Bounds on ground-state properties from bounds on energies

Example 1: BeO at 1.14 Å (singlet), in def2-TZVP

BeO, with its nuclei 1.14 Å apart along z. Its nuclei are fixed at these points, in Å:
Be 0 0 −0.76
O 0 0 0.38
We keep 8 electrons in 48 localized RHF/def2-TZVP orbitals, and freeze 4 core electrons. Filled in Hartree–Fock: 1 = σ(Be–O), 2 = πx(Be–O), 3 = πy(Be–O), 4 = sp(O). Empty: 5 = sp(Be), 6 = σ*(Be–O), 7 = πx*(Be–O), 8 = πy*(Be–O). Outer (empty, and beyond the valence shells): 9–22 = s, s′, s′′, px, py, pz, px′, py′, pz′, dxy, dyz, dz², dxz, dx²−y² on Be; 23–48 = s, s′, s′′, px, py, pz, px′, py′, pz′, dxy, dyz, dz², dxz, dx²−y², dxy′, dyz′, dz²′, dxz′, dx²−y²′, f−3, f−2, f−1, f+0, f+1, f+2, f+3 on O.

H is the Hamiltonian in these orbitals, defined by its integrals rounded to doubles, and E₀ is its lowest singlet energy, in this finite basis and not the continuum. Energies are in millihartree, measured from the Hartree–Fock energy, rounded to −89.40605 hartree. Hartree–Fock means the solution that our iterations reach, which need not be the lowest. Bounds are proved, rounding errors included, and other numbers are only computed. The bounds are rounded outwards, and the windows between them come from the printed numbers. A solve can stop short of its optimum, usually by under 0.1 millihartree, so two solves of the same program can differ slightly.

A lower bound L comes from a semidefinite program that writes H − L as a sum of squares, plus terms that vanish at this electron number and spin. The P, Q and G conditions supply the squares O†O in which O is a sum of terms a_p a_q (P), of terms a†_p a†_q (Q), or of terms a†_p a_q and a constant (G). The T2′ condition supplies (C + u)†(C + u) + (C + v)(C + v)†, whose three-body parts cancel. Here C is a sum of cubic terms a†_p a_q a_r, and u and v are sums of single annihilators. We use the doublet part of T2′, in which C has spin ½ and is a sum of terms E_pq a_r, where E_pq = a†_p↑ a_q↑ + a†_p↓ a_q↓. The dual program minimizes the energy over one- and two-electron density matrices that give the vanishing terms a zero mean and no allowed square a negative one. No real state need have these relaxed density matrices.

An upper bound comes from a trial state, for which we try two or more choices of orbitals and starting point, suggested by a rough solve with T2′, and keep the most promising. Apart from the bound, we compute the state's second-order perturbation correction, from a random sample of its terms if there are too many to sum. After the rough solve, each solve starts near the trial state's density matrices or from an earlier solution, so a relaxed value that hardly affects the lower bound can stay too close to the trial state's.

A selected-CI trial state of about 1 million determinants in natural orbitals gives E₀ ≤ −281.95, and second-order perturbation theory would lower its energy by 0.55. P, Q and G give E₀ ≥ −320.81, so the window between the bounds is 38.86 wide. Adding T2′ gives E₀ ≥ −283.71, a window of 1.76.

To bound the mean of an observable A, let E(λ) be the lowest singlet energy of H + λ(A − m), where m is the trial state's mean, rounded. Every lowest singlet of H has E(λ) ≤ E₀ + λ(⟨A⟩ − m), and E₀ ≤ U = −281.95. So a lower bound L on E(λ) gives ⟨A⟩ ≥ m − (U − L)/λ if λ > 0, and ⟨A⟩ ≤ m + (U − L)/|λ| if λ < 0.

If the window is W at λ = 0 and L falls by χλ²/2, the best |λ| is √(2W/χ), which bounds ⟨A⟩ to within √(2Wχ). We estimate χ as 2σ²/Δ, where σ² is the squared norm of (A − m)ψ and Δ is its mean excitation energy, both within the determinants of the trial state ψ. Each solve also gives the relaxed mean of A, and so that of H itself, which is L − λ(relaxed mean of A − m). At the best λ this equals U. So we raise |λ| if it lies below U, and lower |λ| if it lies above. For each sign we stop when it is near U, when the relaxed mean of A is nearly at the end of its range, or after four tries.

Observable 1 is the occupation of sp(Be). Its mean is 0.000 in Hartree–Fock and m = 0.015 in the trial state. The relaxed density matrices give 0.034 with P, Q and G, and 0.019 with T2′. Here σ² = 0.016 and Δ = 450, so χ ≈ 7.1×10⁻⁵.

With P, Q and G, W ≈ 39, so we start at |λ| = 1000 and expect ±0.074.
λ | relaxed mean of A | E(λ) ≥ | ⟨A⟩ | relaxed mean of H − U
1000 | 0.001 | −331.57 | ≥ m − 49.62/1000 ≥ −0.035 | −36
−1000 | 1.969 | −1792.71 | ≤ m + 1510.76/1000 ≤ 1.526 | 443
−250 | 1.019 | −497.55 | ≤ m + 215.60/250 ≤ 0.878 | 35
−180 | 0.979 | −428.22 | ≤ m + 146.27/180 ≤ 0.828 | 27
−130 | 0.951 | −380.59 | ≤ m + 98.64/130 ≤ 0.774 | 23
So −0.035 ≤ ⟨A⟩ ≤ 0.774. The lower end is no news, as A ≥ 0 in any state.

With T2′, W ≈ 1.8, so we start at |λ| = 230 and expect ±0.016.
λ | relaxed mean of A | E(λ) ≥ | ⟨A⟩ | relaxed mean of H − U
230 | 0.0038 | −285.33 | ≥ m − 3.38/230 ≥ 0.000 | −0.8
320 | 0.0030 | −286.38 | ≥ m − 4.43/320 ≥ 0.001 | −0.6
400 | 0.0025 | −287.36 | ≥ m − 5.41/400 ≥ 0.001 | −0.4
470 | 0.0022 | −288.24 | ≥ m − 6.29/470 ≥ 0.001 | −0.3
−230 | 0.9986 | −418.52 | ≤ m + 136.57/230 ≤ 0.609 | 89.7
−27 | 0.030 | −283.85 | ≤ m + 1.90/27 ≤ 0.086 | −1.5
−55 | 0.067 | −284.67 | ≤ m + 2.72/55 ≤ 0.065 | 0.1
So 0.001 ≤ ⟨A⟩ ≤ 0.065.

Observable 2 is the probability n↑n↓ that πx(Be–O) holds two electrons. Its mean is 1.000 in Hartree–Fock and m = 0.950 in the trial state. The relaxed density matrices give 0.939 with P, Q and G, and 0.948 with T2′. Here σ² = 0.047 and Δ = 2500, so χ ≈ 3.8×10⁻⁵.

With P, Q and G, W ≈ 39, so we start at |λ| = 1400 and expect ±0.054.
λ | relaxed mean of A | E(λ) ≥ | ⟨A⟩ | relaxed mean of H − U
1400 | 0.000 | −1571.45 | ≥ m − 1289.50/1400 ≥ 0.028 | 40
950 | 0.000 | −1143.96 | ≥ m − 862.01/950 ≥ 0.042 | 40
640 | 0.000 | −849.50 | ≥ m − 567.55/640 ≥ 0.063 | 40
430 | 0.001 | −650.08 | ≥ m − 368.13/430 ≥ 0.093 | 40
−1400 | 0.986 | −356.94 | ≤ m + 74.99/1400 ≤ 1.004 | −25
−2400 | 0.990 | −395.36 | ≤ m + 113.41/2400 ≤ 0.998 | −17
−3300 | 0.992 | −432.52 | ≤ m + 150.57/3300 ≤ 0.996 | −12
−4000 | 0.9934 | −462.46 | ≤ m + 180.51/4000 ≤ 0.996 | −7
So 0.093 ≤ ⟨A⟩ ≤ 0.996.

With T2′, W ≈ 1.8, so we start at |λ| = 310 and expect ±0.012.
λ | relaxed mean of A | E(λ) ≥ | ⟨A⟩ | relaxed mean of H − U
310 | 0.0026 | −485.27 | ≥ m − 203.32/310 ≥ 0.294 | 90.4
36 | 0.945 | −283.72 | ≥ m − 1.77/36 ≥ 0.900 | −1.6
79 | 0.935 | −284.11 | ≥ m − 2.16/79 ≥ 0.922 | −1.0
100 | 0.163 | −287.76 | ≥ m − 5.81/100 ≥ 0.891 | 72.9
−310 | 0.9649 | −286.15 | ≤ m + 4.20/310 ≤ 0.964 | 0.4
So 0.922 ≤ ⟨A⟩ ≤ 0.964.

Observable 3 is the net charge of O, from intrinsic atomic orbitals (built on a minimal ANO-RCC basis, with the valence p shell on Be), with any outer orbital counted on its own atom. Its mean is −0.670 in Hartree–Fock and m = −0.554 in the trial state. The relaxed density matrices give −0.521 with P, Q and G, and −0.550 with T2′. Here σ² = 0.76 and Δ = 970, so χ ≈ 0.0016.

With P, Q and G, W ≈ 39, so we start at |λ| = 220 and expect ±0.35.
λ | relaxed mean of A | E(λ) ≥ | ⟨A⟩ | relaxed mean of H − U
220 | −1.058 | −375.55 | ≥ m − 93.60/220 ≥ −0.980 | 17
180 | −0.971 | −357.09 | ≥ m − 75.14/180 ≥ −0.972 | 0
−220 | 0.187 | −401.92 | ≤ m + 119.97/220 ≤ −0.008 | 43
−150 | −0.063 | −358.80 | ≤ m + 76.85/150 ≤ −0.041 | −3
So −0.972 ≤ ⟨A⟩ ≤ −0.041.

With T2′, W ≈ 1.8, so we start at |λ| = 47 and expect ±0.076.
λ | relaxed mean of A | E(λ) ≥ | ⟨A⟩ | relaxed mean of H − U
47 | −0.672 | −286.39 | ≥ m − 4.44/47 ≥ −0.649 | 1.1
36 | −0.644 | −285.25 | ≥ m − 3.30/36 ≥ −0.646 | −0.1
−47 | −0.426 | −286.70 | ≤ m + 4.75/47 ≤ −0.452 | 1.3
−35 | −0.458 | −285.36 | ≤ m + 3.41/35 ≤ −0.456 | 0.0
So −0.646 ≤ ⟨A⟩ ≤ −0.456.

Observable 4 is the product S·S′ of the spins in the orbitals (πy(Be–O) ± πy*(Be–O))/√2, which lie mostly at the bond's two ends. Its mean is −0.375 in Hartree–Fock and m = −0.418 in the trial state. The relaxed density matrices give −0.426 with P, Q and G, and −0.418 with T2′. Here σ² = 0.14 and Δ = 1100, so χ ≈ 2.5×10⁻⁴.

With P, Q and G, W ≈ 39, so we start at |λ| = 560 and expect ±0.14.
λ | relaxed mean of A | E(λ) ≥ | ⟨A⟩ | relaxed mean of H − U
560 | −0.600 | −383.14 | ≥ m − 101.19/560 ≥ −0.599 | 1
−560 | 0.004 | −478.33 | ≤ m + 196.38/560 ≤ −0.067 | 40
−380 | −0.004 | −402.88 | ≤ m + 120.93/380 ≤ −0.099 | 36
−260 | −0.052 | −354.85 | ≤ m + 72.90/260 ≤ −0.137 | 22
−200 | −0.186 | −336.36 | ≤ m + 54.41/200 ≤ −0.145 | −8
So −0.599 ≤ ⟨A⟩ ≤ −0.145.

With T2′, W ≈ 1.8, so we start at |λ| = 120 and expect ±0.030.
λ | relaxed mean of A | E(λ) ≥ | ⟨A⟩ | relaxed mean of H − U
120 | −0.458 | −286.10 | ≥ m − 4.15/120 ≥ −0.453 | 0.6
100 | −0.452 | −285.37 | ≥ m − 3.42/100 ≥ −0.453 | 0.0
−120 | −0.373 | −286.39 | ≤ m + 4.44/120 ≤ −0.381 | 1.0
−96 | −0.382 | −285.42 | ≤ m + 3.47/96 ≤ −0.381 | 0.0
So −0.453 ≤ ⟨A⟩ ≤ −0.381.

Observable 5 is the dipole moment along z, in atomic units, with the nuclei and any core included. Its mean is −2.528 in Hartree–Fock and m = −2.285 in the trial state. The relaxed density matrices give −2.173 with P, Q and G, and −2.267 with T2′. Here σ² = 4.6 and Δ = 930, so χ ≈ 0.0099.

With P, Q and G, W ≈ 39, so we start at |λ| = 89 and expect ±0.88.
λ | relaxed mean of A | E(λ) ≥ | ⟨A⟩ | relaxed mean of H − U
89 | −3.549 | −377.52 | ≥ m − 95.57/89 ≥ −3.359 | 17
73 | −3.336 | −358.98 | ≥ m − 77.03/73 ≥ −3.341 | 0
−89 | 2.519 | −567.72 | ≤ m + 285.77/89 ≤ 0.926 | 142
−38 | 0.634 | −367.52 | ≤ m + 85.57/38 ≤ −0.033 | 25
−29 | −0.168 | −344.42 | ≤ m + 62.47/29 ≤ −0.130 | −1
So −3.341 ≤ ⟨A⟩ ≤ −0.130.

With T2′, W ≈ 1.8, so we start at |λ| = 19 and expect ±0.19.
λ | relaxed mean of A | E(λ) ≥ | ⟨A⟩ | relaxed mean of H − U
19 | −2.599 | −286.57 | ≥ m − 4.62/19 ≥ −2.529 | 1.3
14 | −2.517 | −285.20 | ≥ m − 3.25/14 ≥ −2.518 | 0.0
−19 | −1.747 | −288.21 | ≤ m + 6.26/19 ≤ −1.955 | 4.0
−10 | −2.048 | −284.83 | ≤ m + 2.88/10 ≤ −1.997 | −0.5
−12 | −1.995 | −285.36 | ≤ m + 3.41/12 ≤ −2.000 | 0.1
So −2.518 ≤ ⟨A⟩ ≤ −2.000.

Observable 6 is the number of electrons in the orbitals that Hartree–Fock leaves empty. Its mean is 0.000 in Hartree–Fock and m = 0.195 in the trial state. The relaxed density matrices give 0.260 with P, Q and G, and 0.204 with T2′. Here σ² = 0.37 and Δ = 3000, so χ ≈ 2.5×10⁻⁴.

With P, Q and G, W ≈ 39, so we start at |λ| = 560 and expect ±0.14.
λ | relaxed mean of A | E(λ) ≥ | ⟨A⟩ | relaxed mean of H − U
560 | 0.095 | −348.83 | ≥ m − 66.88/560 ≥ 0.075 | −11
670 | 0.085 | −360.44 | ≥ m − 78.49/670 ≥ 0.077 | −5
−560 | 3.959 | −1342.83 | ≤ m + 1060.88/560 ≤ 2.090 | 1047
−90 | 1.121 | −352.73 | ≤ m + 70.78/90 ≤ 0.982 | 13
−77 | 0.959 | −341.58 | ≤ m + 59.63/77 ≤ 0.970 | −1
So 0.077 ≤ ⟨A⟩ ≤ 0.970.

With T2′, W ≈ 1.8, so we start at |λ| = 120 and expect ±0.030.
λ | relaxed mean of A | E(λ) ≥ | ⟨A⟩ | relaxed mean of H − U
120 | 0.150 | −286.35 | ≥ m − 4.40/120 ≥ 0.158 | 1.0
95 | 0.158 | −285.32 | ≥ m − 3.37/95 ≥ 0.159 | 0.1
−120 | 1.201 | −318.58 | ≤ m + 36.63/120 ≤ 0.501 | 84.1
−14 | 0.215 | −283.80 | ≤ m + 1.85/14 ≤ 0.328 | −1.6
−31 | 0.236 | −284.31 | ≤ m + 2.36/31 ≤ 0.272 | −1.1
−41 | 0.254 | −284.80 | ≤ m + 2.85/41 ≤ 0.265 | −0.4
So 0.159 ≤ ⟨A⟩ ≤ 0.265.

Example 2: the nitrite ion, in 6-31G

The definitions and methods carry over from above, with every symbol now referring to this example.

The nitrite ion (NO₂⁻, SMILES O=N[O-], with its heavy atoms numbered from the left). Its nuclei are fixed at these points, in Å:
O1 0 −1.086 0.201
N 0 0 −0.46
O3 0 1.086 0.201
We keep 18 electrons in 24 localized RHF/6-31G orbitals, and freeze 6 core electrons. Filled in Hartree–Fock: 1 = s(O1), 2 = p(O1), 3 = σ(O1–N), 4 = πx(O1–N), 5 = sp(N), 6 = σ(N–O3), 7 = πx(N–O3), 8 = s(O3), 9 = p(O3). Empty: 10 = σ*(O1–N), 11 = πx*(O1–N–O3), 12 = σ*(N–O3). Outer (empty, and beyond the valence shells): 13–16 = s, px, py, pz on O1; 17–20 = s, px, py, pz on N; 21–24 = s, px, py, pz on O3.

Energies are in millihartree, measured from the Hartree–Fock energy, rounded to −203.96571 hartree.

A selected-CI trial state of about 500,000 determinants in localized orbitals gives E₀ ≤ −382.88, and second-order perturbation theory would lower its energy by 7.0. P, Q and G give E₀ ≥ −489.55, so the window between the bounds is 106.67 wide. Adding T2′ gives E₀ ≥ −393.52, a window of 10.64.

Every lowest singlet of H has E(λ) ≤ E₀ + λ(⟨A⟩ − m), and E₀ ≤ U = −382.88.

Observable 1 is the net charge of O3, from intrinsic atomic orbitals (built on a minimal ANO-RCC basis), with any outer orbital counted on its own atom. Its mean is −0.612 in Hartree–Fock and m = −0.547 in the trial state. The relaxed density matrices give −0.524 with P, Q and G, and −0.541 with T2′. Here σ² = 0.61 and Δ = 1200, so χ ≈ 0.0010.

With P, Q and G, W ≈ 110, so we start at |λ| = 470 and expect ±0.47.
λ | relaxed mean of A | E(λ) ≥ | ⟨A⟩ | relaxed mean of H − U
470 | −1.173 | −645.43 | ≥ m − 262.55/470 ≥ −1.106 | 32
410 | −1.110 | −609.77 | ≥ m − 226.89/410 ≥ −1.101 | 4
−470 | 0.271 | −688.19 | ≤ m + 305.31/470 ≤ 0.103 | 79
−350 | 0.070 | −602.24 | ≤ m + 219.36/350 ≤ 0.080 | −3
So −1.101 ≤ ⟨A⟩ ≤ 0.080.

With T2′, W ≈ 11, so we start at |λ| = 150 and expect ±0.15.
λ | relaxed mean of A | E(λ) ≥ | ⟨A⟩ | relaxed mean of H − U
150 | −0.792 | −411.94 | ≥ m − 29.06/150 ≥ −0.741 | 8
110 | −0.729 | −403.37 | ≥ m − 20.49/110 ≥ −0.734 | 0
−150 | −0.275 | −414.42 | ≤ m + 31.54/150 ≤ −0.336 | 9
−110 | −0.345 | −404.93 | ≤ m + 22.05/110 ≤ −0.346 | 0
So −0.734 ≤ ⟨A⟩ ≤ −0.346.

Observable 2 is the number of electrons in the outer orbitals. Its mean is 0.000 in Hartree–Fock and m = 0.110 in the trial state. The relaxed density matrices give 0.176 with P, Q and G, and 0.123 with T2′. Here σ² = 0.18 and Δ = 3300, so χ ≈ 1.1×10⁻⁴.

With P, Q and G, W ≈ 110, so we start at |λ| = 1400 and expect ±0.16.
λ | relaxed mean of A | E(λ) ≥ | ⟨A⟩ | relaxed mean of H − U
1400 | 0.052 | −511.07 | ≥ m − 128.19/1400 ≥ 0.018 | −47
2000 | 0.037 | −550.63 | ≥ m − 167.75/2000 ≥ 0.026 | −22
2300 | 0.032 | −573.20 | ≥ m − 190.32/2300 ≥ 0.027 | −11
−1400 | 9.981 | −4244.28 | ≤ m + 3861.40/1400 ≤ 2.869 | 9958
−140 | 0.214 | −501.34 | ≤ m + 118.46/140 ≤ 0.957 | −104
−390 | 0.330 | −540.27 | ≤ m + 157.39/390 ≤ 0.514 | −72
−510 | 0.435 | −572.54 | ≤ m + 189.66/510 ≤ 0.482 | −24
So 0.027 ≤ ⟨A⟩ ≤ 0.482.

With T2′, W ≈ 11, so we start at |λ| = 450 and expect ±0.049.
λ | relaxed mean of A | E(λ) ≥ | ⟨A⟩ | relaxed mean of H − U
450 | 0.077 | −399.30 | ≥ m − 16.42/450 ≥ 0.073 | −2
−450 | 0.247 | −421.57 | ≤ m + 38.69/450 ≤ 0.196 | 23
−240 | 0.170 | −401.78 | ≤ m + 18.90/240 ≤ 0.189 | −4
−300 | 0.187 | −405.89 | ≤ m + 23.01/300 ≤ 0.187 | 0
So 0.073 ≤ ⟨A⟩ ≤ 0.187.

Observable 3 is the kinetic energy of the electrons that aren't frozen, in hartree. Its mean is 42.969 in Hartree–Fock and m = 43.452 in the trial state. The relaxed density matrices give 43.583 with P, Q and G, and 43.487 with T2′. Here σ² = 61 and Δ = 2200, so χ ≈ 0.055.

With P, Q and G, W ≈ 110, so we start at |λ| = 63 and expect ±3.5.
λ | relaxed mean of A | E(λ) ≥ | ⟨A⟩ | relaxed mean of H − U
63 | 39.688 | −606.33 | ≥ m − 223.45/63 ≥ 39.905 | 14
−63 | 47.929 | −632.26 | ≤ m + 249.38/63 ≤ 47.411 | 33
−55 | 47.350 | −598.75 | ≤ m + 215.87/55 ≤ 47.377 | −1
So 39.905 ≤ ⟨A⟩ ≤ 47.377.

With T2′, W ≈ 11, so we start at |λ| = 20 and expect ±1.1.
λ | relaxed mean of A | E(λ) ≥ | ⟨A⟩ | relaxed mean of H − U
20 | 42.195 | −405.84 | ≥ m − 22.96/20 ≥ 42.304 | 2
−20 | 44.827 | −407.56 | ≤ m + 24.68/20 ≤ 44.686 | 3
So 42.304 ≤ ⟨A⟩ ≤ 44.686.

Observable 4 is the product S·S′ of the spins in the orbitals (σ(O1–N) ± σ*(O1–N))/√2, which lie mostly at the bond's two ends. Its mean is −0.375 in Hartree–Fock and m = −0.411 in the trial state. The relaxed density matrices give −0.421 with P, Q and G, and −0.410 with T2′. Here σ² = 0.14 and Δ = 2500, so χ ≈ 1.1×10⁻⁴.

With P, Q and G, W ≈ 110, so we start at |λ| = 1400 and expect ±0.16.
λ | relaxed mean of A | E(λ) ≥ | ⟨A⟩ | relaxed mean of H − U
1400 | −0.571 | −627.44 | ≥ m − 244.56/1400 ≥ −0.586 | −21
1600 | −0.585 | −660.87 | ≥ m − 277.99/1600 ≥ −0.585 | 0
−1400 | 0.014 | −712.15 | ≤ m + 329.27/1400 ≤ −0.175 | 266
−720 | −0.274 | −539.88 | ≤ m + 157.00/720 ≤ −0.192 | −58
−940 | −0.219 | −575.66 | ≤ m + 192.78/940 ≤ −0.205 | −12
So −0.585 ≤ ⟨A⟩ ≤ −0.205.

With T2′, W ≈ 11, so we start at |λ| = 450 and expect ±0.049.
λ | relaxed mean of A | E(λ) ≥ | ⟨A⟩ | relaxed mean of H − U
450 | −0.466 | −405.91 | ≥ m − 23.03/450 ≥ −0.463 | 2
−450 | −0.345 | −408.30 | ≤ m + 25.42/450 ≤ −0.354 | 4
−380 | −0.356 | −404.08 | ≤ m + 21.20/380 ≤ −0.355 | 0
So −0.463 ≤ ⟨A⟩ ≤ −0.355.

Observable 5 is the ionic weight, the sum of n↑n↓ over the orbitals (σ(O1–N) ± σ*(O1–N))/√2, which lie mostly at the bond's two ends. Its mean is 0.500 in Hartree–Fock and m = 0.446 in the trial state. The relaxed density matrices give 0.437 with P, Q and G, and 0.446 with T2′. Here σ² = 0.25 and Δ = 2500, so χ ≈ 2.0×10⁻⁴.

With P, Q and G, W ≈ 110, so we start at |λ| = 1000 and expect ±0.21.
λ | relaxed mean of A | E(λ) ≥ | ⟨A⟩ | relaxed mean of H − U
1000 | 0.214 | −623.11 | ≥ m − 240.23/1000 ≥ 0.205 | −8
−1000 | 1.888 | −994.32 | ≤ m + 611.44/1000 ≤ 1.058 | 831
−310 | 0.571 | −509.17 | ≤ m + 126.29/310 ≤ 0.854 | −88
−520 | 0.674 | −544.70 | ≤ m + 161.82/520 ≤ 0.758 | −43
−590 | 0.760 | −563.23 | ≤ m + 180.35/590 ≤ 0.752 | 5
So 0.205 ≤ ⟨A⟩ ≤ 0.752.

With T2′, W ≈ 11, so we start at |λ| = 330 and expect ±0.066.
λ | relaxed mean of A | E(λ) ≥ | ⟨A⟩ | relaxed mean of H − U
330 | 0.372 | −406.11 | ≥ m − 23.23/330 ≥ 0.375 | 1
−330 | 0.534 | −407.62 | ≤ m + 24.74/330 ≤ 0.521 | 4
−280 | 0.520 | −403.59 | ≤ m + 20.71/280 ≤ 0.520 | 0
So 0.375 ≤ ⟨A⟩ ≤ 0.520.